Mean-field theory and entanglement in the XYZ model on a star with three arms

Each site has a spin ½ with Pauli matrices X, Y, Z, and a string is a product of these. Is the lowest energy of a product of single-site states also a lower bound on the lowest eigenvalue E₀?
  H = X₁X₂ + X₁X₃ + X₁X₄ + 3Y₁Y₂ + 3Y₁Y₃ + 3Y₁Y₄ + 2Z₁Z₂ + 2Z₁Z₃ + 2Z₁Z₄

Bounds are rounded outwards (lower ones down, upper ones up). Percentages come from the rounded numbers as printed.

Such a product, with Bloch vectors (xᵢ, yᵢ, zᵢ), has the energy E = x₁x₂ + x₁x₃ + x₁x₄ + 3y₁y₂ + 3y₁y₃ + 3y₁y₄ + 2z₁z₂ + 2z₁z₃ + 2z₁z₄. Each vector has length at most 1, so with one Lagrange multiplier for each site,
  L = 9(x₁² + y₁² + z₁²) + 3(x₂² + y₂² + z₂²) + 3(x₃² + y₃² + z₃²) + 3(x₄² + y₄² + z₄²) ≤ 18,
and completing the squares gives
  2E + L = 3(y₁ + y₂)² + 3(y₁ + y₃)² + 3(y₁ + y₄)² + (1/3)(x₁ + 3x₂)² + (1/3)(x₁ + 3x₃)² + (1/3)(x₁ + 3x₄)² + 8x₁² + (1/3)(2z₁ + 3z₂)² + (1/3)(2z₁ + 3z₃)² + (1/3)(2z₁ + 3z₄)² + 5z₁².
So every product of single-site states, and every mixture of them, has E ≥ −9.

Now allow entanglement, and start from the uniform mixture with Y₁Y₂ = Y₁Y₃ = Y₁Y₄ = −1. With c = cos θ and s = sin θ, U = exp(iθG/2) has U†PU = cP + i·sPG if P anticommutes with G. Apply U in turn for
  G = X₁Z₂Y₄, c₁ = 15/17, s₁ = −8/17
  G = X₁Y₂Z₄, c₂ = 15/17, s₂ = −8/17
  G = Z₁Y₂X₃, c₃ = 12/13, s₃ = 5/13
Only products of the fixed strings have nonzero means in the starting state, so ⟨X₁X₂⟩ = s₁c₂ = −120/289, ⟨X₁X₃⟩ = −c₂s₃ = −75/221, ⟨X₁X₄⟩ = c₁s₂c₃ = −1440/3757, ⟨Y₁Y₂⟩ = −c₂c₃ = −180/221, ⟨Y₁Y₃⟩ = −c₁c₂ = −225/289, ⟨Y₁Y₄⟩ = −c₁c₃ = −180/221, ⟨Z₁Z₂⟩ = s₁c₃ = −96/221, ⟨Z₁Z₃⟩ = −c₁s₃ = −75/221, ⟨Z₁Z₄⟩ = s₂ = −8/17. This gives ⟨H⟩ = −120/289 − 75/221 − 1440/3757 + 3·(−180/221) + 3·(−225/289) + 3·(−180/221) + 2·(−96/221) + 2·(−75/221) + 2·(−8/17) ≤ −10.8490. That is 21% deeper than the bound on products. So mean-field theory gives no lower bound, and every ground state is entangled.

On any set of mutually anticommuting strings P, Σ⟨P⟩² ≤ 1, because the operator Σ⟨P⟩P has the mean Σ⟨P⟩² and squares to that same number. These inequalities can be added with weights. The weighted sets
  1 × {X₁X₄, Y₁Y₂, Z₁Z₃}
  1 × {X₁X₂, Y₁Y₃, Z₁Z₄}
  1 × {X₁X₃, Y₁Y₄, Z₁Z₂}
add up to ⟨X₁X₂⟩² + ⟨X₁X₃⟩² + ⟨X₁X₄⟩² + ⟨Y₁Y₂⟩² + ⟨Y₁Y₃⟩² + ⟨Y₁Y₄⟩² + ⟨Z₁Z₂⟩² + ⟨Z₁Z₃⟩² + ⟨Z₁Z₄⟩² ≤ 3. By Cauchy–Schwarz, with each squared coupling divided by its coefficient in that sum,
  ⟨H⟩² ≤ 3·(1 + 1 + 1 + 9 + 9 + 9 + 4 + 4 + 4) = 126,
so all states have ⟨H⟩ ≥ −3√14 ≥ −11.2250.

Hence −11.2250 ≤ E₀ ≤ −10.8490, a gap of 3.5% of the trial energy's depth below the spectrum's mean (at 0). Numerically (uncertified) E₀ ≈ −11.2111, so the upper bound has 96% of the slack.